A bulk donor with spin–orbit coupling along one axis, in a Zeeman field

In effective atomic units, H = ½p² + σ_yp_z − 0.05σ_z − 1/r, with Pauli matrices σ. Enclose E, the second level with L_z = m = 0 and even parity under z → −z combined with σ_z, in the 3D continuum.

Bounds, including intermediate ones, are rounded outwards (lower ones down, upper ones up). Gaps and percentages come from the printed numbers.

Without the attraction, H₀ has the lowest band ½p² − √(p_z² + 0.05²). At its minimum the spin makes an angle with the field whose cosine is 0.05, and the energy is E₀ = −1²/2 − 0.05²/2 = −0.50125.

Giving 0.165p² to the attraction puts its second level in this sector, n = 2, at −0.125/0.33. Then the band of H₀ − 0.165p² starts at −1²/1.34 − 0.67·0.05²/2 ≥ −0.7472. Together, E ≥ −1.1260.

To prove E ≥ ε, show that H − ε has at most one negative eigenvalue. For a share t of the kinetic energy, write H − ε = [t(p² + λ²)/2 − 1/r] + W. The bracket is diagonal in the Sturmians, which are Coulomb functions with the common exponent λ and ⟨1/r⟩ = 1. Its entries are tλn − 1, with n = radial nodes + ℓ + 1, so only the first few are negative. If W ≥ 0, then W ≥ WP(PWP)⁻¹PW for any projector P (Aronszajn), and with P on a few Sturmians that leaves a finite matrix.

Now P takes all Sturmians with n ≤ N. The upper bound is Rayleigh–Ritz's in the same shells, with its own λ, and both are checked in interval arithmetic.
N | functions | λ | t | lower | upper | gap/binding | seconds, given λ
2 | 3 | 1.3 | 0.28 | −0.94 | −0.17 | 6.0 | 0.009
3 | 6 | 1.3 | 0.22 | −0.83 | −0.36 | 3.7 | 0.009
5 | 15 | 1.3 | 0.16 | −0.74 | −0.544 | 1.5 | 0.01
7 | 28 | 1.3 | 0.12 | −0.678 | −0.600 | 0.61 | 0.01
10 | 55 | 1 | 0.128 | −0.640 | −0.6227 | 0.13 | 0.02
14 | 105 | 1.2 | 0.1 | −0.63036 | −0.62888 | 0.012 | 0.02
20 | 210 | 1.2 | 0.1 | −0.6295318 | −0.6295140 | 1.4e-4 | 0.05
28 | 406 | 1.2 | 0.1 | −0.629523029 | −0.629523000 | 2.3e-7 | 0.2
The binding energy obeys 0.128273000 ≤ E₀ − E ≤ 0.128273029, and relative gaps use its lower end. The earlier lower bound falls short of the best upper one by 387% (shared kinetic energy).

Keeping only the lowest angular momenta, at N = 20 and the same λ, with t searched afresh:
max ℓ | its weight in ψ at N = 28 (uncertified) | lower | upper
0 | 0.1242 | −0.94 | −0.17
1 | 0.0810 | −0.84 | −0.39
2 | 0.1150 | −0.78 | −0.51
3 | 0.1439 | −0.720 | −0.574
4 | 0.1643 | −0.691 | −0.600

The best Ritz function's moments (uncertified) are ⟨1/r⟩ ≈ 0.259, ⟨r⟩ ≈ 5.32, ⟨σ_yp_z⟩ ≈ −0.988 and ⟨σ_z⟩ ≈ 0.120.

Other levels, bounded the same way:
sector | level | lower | upper | level − E ≥ | ≤
m = 0, odd parity | 1 | −0.98898 | −0.98897 | −0.35946 | −0.35944
m = 1, even parity | 1 | −0.62674 | −0.62673 | 0.00278 | 0.00280
m = 1, odd parity | 1 | −0.62593 | −0.62592 | 0.00359 | 0.00361
m = 0, even parity | 1 | −1.01395 | −1.01394 | −0.38443 | −0.38441

Varying a factor on the coupling:
factor | E₀ | binding at least | at most
0.3 | −53/900 | 0.14394 | 0.14395
0.7 | −0.2476 | 0.13250 | 0.13251
1 | −0.50125 | 0.12827 | 0.12828
1.4 | −0.9806 | 0.12615 | 0.12618